Closed walks for free fermions on a graph of eight sites and eight bonds

Each site has one fermion mode, and the number of particles is free. Enclose the lowest eigenvalue E₀ of
  (a) H = (−c₁†c₂ − c₁†c₃ − c₂†c₄ − c₃†c₅ − c₄†c₆ − c₅†c₆ − c₆†c₇ − c₇†c₈ + h.c.) + c₄†c₄ + c₅†c₅ + c₇†c₇ + c₈†c₈
  (b) H = (−c₁†c₂ − c₁†c₃ − c₂†c₄ − c₃†c₅ − c₄†c₆ − c₅†c₆ − c₆†c₇ − c₇†c₈ + h.c.)
  (c) H = (−2c₁†c₂ − 2c₁†c₃ − 2c₂†c₄ − 2c₃†c₅ − 2c₄†c₆ − 2c₅†c₆ − c₆†c₇ − 2c₇†c₈ + h.c.)

Bounds, including intermediate ones, are rounded outwards (lower ones down, upper ones up). Percentages come from the rounded numbers as printed.

(a) Let T be the one-particle matrix. Filling its negative levels gives E₀ = (tr T − S)/2, with S = tr |T|. S is bounded through the traces of powers of T, which are sums over closed walks. Here tr T = 4. Applied to each site's unit vector, T, T² and T³ give
  site 1: (0, −1, −1, 0, 0, 0, 0, 0), (2, 0, 0, 1, 1, 0, 0, 0), (0, −3, −3, 1, 1, −2, 0, 0)
  site 2 (and 3, in another order): (−1, 0, 0, −1, 0, 0, 0, 0), (0, 2, 1, −1, 0, 1, 0, 0), (−3, 1, 0, −4, −2, 1, −1, 0)
  site 4 (and 5): (0, −1, 0, 1, 0, −1, 0, 0), (1, −1, 0, 3, 1, −1, 1, 0), (1, −4, −2, 5, 2, −5, 2, −1)
  site 6: (0, 0, 0, −1, −1, 0, −1, 0), (0, 1, 1, −1, −1, 3, −1, 1), (−2, 1, 1, −5, −5, 3, −5, 2)
  site 7: (0, 0, 0, 0, 0, −1, 1, −1), (0, 0, 0, 1, 1, −1, 3, −2), (0, −1, −1, 2, 2, −5, 6, −5)
  site 8: (0, 0, 0, 0, 0, 0, −1, 1), (0, 0, 0, 0, 0, 1, −2, 2), (0, 0, 0, −1, −1, 2, −5, 4)
Their squared norms add up to tr T² = 2 + 2·2 + 2·3 + 3 + 3 + 2 = 20, tr T⁴ = 6 + 2·7 + 2·14 + 15 + 16 + 9 = 88 and tr T⁶ = 24 + 2·32 + 2·80 + 94 + 96 + 47 = 485. By Hölder's inequality, √((tr T²)³/tr T⁴) ≤ S ≤ √(n tr T²) for n sites. That is √(20³/88) ≤ S ≤ √(8·20), or 9.5346 ≤ S ≤ 12.6492.

By the rows' sums of absolute values, every level has a size x between 0 and 3. Sum over the levels a polynomial that is nonnegative there, and whose only odd power is x:
  (2x − 3)²(3 − x)(x + 6) = −4x⁴ + 99x² − 243x + 162, so S ≤ (−4·88 + 99·20 + 162·8)/243 = 2924/243 ≤ 12.0330
  (2x² − 7x + 5)²(4x² + 28x + 59) = 16x⁶ − 272x⁴ + 2211x² − 3430x + 1475, so S ≤ (16·485 − 272·88 + 2211·20 + 1475·8)/3430 = 2846/245 ≤ 11.6164
  x(x − 2)²(3 − x)(7x² + 49x + 100) = −7x⁶ + 131x⁴ − 1012x² + 1200x, so S ≥ (7·485 − 131·88 + 1012·20)/1200 ≥ 10.0891
Finally, E₀ = (4 − S)/2.

Hence −3.8082 ≤ E₀ ≤ −3.0445, a gap of 15% of the upper bound's depth below the spectrum's mean (at 2). Numerically (uncertified) E₀ ≈ −3.5699, so the upper bound has 69% of the slack.

(b) Here tr T = 0. Applied to each site's unit vector, T, T² and T³ give
  site 1: (0, −1, −1, 0, 0, 0, 0, 0), (2, 0, 0, 1, 1, 0, 0, 0), (0, −3, −3, 0, 0, −2, 0, 0)
  site 2 (and 3): (−1, 0, 0, −1, 0, 0, 0, 0), (0, 2, 1, 0, 0, 1, 0, 0), (−3, 0, 0, −3, −2, 0, −1, 0)
  site 4 (and 5): (0, −1, 0, 0, 0, −1, 0, 0), (1, 0, 0, 2, 1, 0, 1, 0), (0, −3, −2, 0, 0, −4, 0, −1)
  site 6: (0, 0, 0, −1, −1, 0, −1, 0), (0, 1, 1, 0, 0, 3, 0, 1), (−2, 0, 0, −4, −4, 0, −4, 0)
  site 7: (0, 0, 0, 0, 0, −1, 0, −1), (0, 0, 0, 1, 1, 0, 2, 0), (0, −1, −1, 0, 0, −4, 0, −2)
  site 8: (0, 0, 0, 0, 0, 0, −1, 0), (0, 0, 0, 0, 0, 1, 0, 1), (0, 0, 0, −1, −1, 0, −2, 0)
So tr T² = 2 + 2·2 + 2·2 + 3 + 2 + 1 = 16, tr T⁴ = 6 + 2·6 + 2·7 + 12 + 6 + 2 = 52 and tr T⁶ = 22 + 2·23 + 2·30 + 52 + 22 + 6 = 208. By Hölder's inequality, √(16³/52) ≤ S ≤ √(8·16), or 8.8752 ≤ S ≤ 11.3138.

Now x ≤ 3:
  (2x − 3)²(3 − x)(x + 6) = −4x⁴ + 99x² − 243x + 162, so S ≤ (−4·52 + 99·16 + 162·8)/243 = 2672/243 ≤ 10.9959
  (x² − 3x + 2)²(x² + 6x + 11) = x⁶ − 12x⁴ + 75x² − 108x + 44, so S ≤ (208 − 12·52 + 75·16 + 44·8)/108 = 284/27 ≤ 10.5186
  x(2x − 3)²(3 − x)(8x² + 48x + 81) = −32x⁶ + 468x⁴ − 2349x² + 2187x, so S ≥ (32·208 − 468·52 + 2349·16)/2187 ≥ 9.1010
Finally, E₀ = −S/2.

Hence −5.2593 ≤ E₀ ≤ −4.5505, a gap of 16% of the upper bound's depth below the spectrum's mean (at 0). Numerically E₀ ≈ −5.2121, so the upper bound has 93% of the slack.

(c) Here tr T = 0. Applied to each site's unit vector, T, T² and T³ give
  site 1: (0, −2, −2, 0, 0, 0, 0, 0), (8, 0, 0, 4, 4, 0, 0, 0), (0, −24, −24, 0, 0, −16, 0, 0)
  site 2 (and 3): (−2, 0, 0, −2, 0, 0, 0, 0), (0, 8, 4, 0, 0, 4, 0, 0), (−24, 0, 0, −24, −16, 0, −4, 0)
  site 4 (and 5): (0, −2, 0, 0, 0, −2, 0, 0), (4, 0, 0, 8, 4, 0, 2, 0), (0, −24, −16, 0, 0, −26, 0, −4)
  site 6: (0, 0, 0, −2, −2, 0, −1, 0), (0, 4, 4, 0, 0, 9, 0, 2), (−16, 0, 0, −26, −26, 0, −13, 0)
  site 7: (0, 0, 0, 0, 0, −1, 0, −2), (0, 0, 0, 2, 2, 0, 5, 0), (0, −4, −4, 0, 0, −13, 0, −10)
  site 8: (0, 0, 0, 0, 0, 0, −2, 0), (0, 0, 0, 0, 0, 2, 0, 4), (0, 0, 0, −4, −4, 0, −10, 0)
So tr T² = 8 + 2·8 + 2·8 + 9 + 5 + 4 = 58, tr T⁴ = 96 + 2·96 + 2·100 + 117 + 33 + 20 = 658 and tr T⁶ = 1408 + 2·1424 + 2·1524 + 1777 + 301 + 132 = 9514. By Hölder's inequality, √(58³/658) ≤ S ≤ √(8·58), or 17.2198 ≤ S ≤ 21.5407.

Now x ≤ 5:
  (2x − 5)²(5 − x)(x + 10) = −4x⁴ + 275x² − 1125x + 1250, so S ≤ (−4·658 + 275·58 + 1250·8)/1125 ≤ 20.7272
  (x² − 6x + 8)²(x² + 12x + 44) = x⁶ − 48x⁴ + 1200x² − 3456x + 2816, so S ≤ (9514 − 48·658 + 1200·58 + 2816·8)/3456 ≤ 20.2715
  x(x − 3)²(5 − x)(11x² + 121x + 384) = −11x⁶ + 518x⁴ − 9531x² + 17280x, so S ≥ (11·9514 − 518·658 + 9531·58)/17280 = 1649/90 ≥ 18.3222
Finally, E₀ = −S/2.

Hence −10.1358 ≤ E₀ ≤ −9.1611, a gap of 11% of the upper bound's depth below the spectrum's mean (at 0). Numerically E₀ ≈ −10.1098, so the upper bound has 97% of the slack.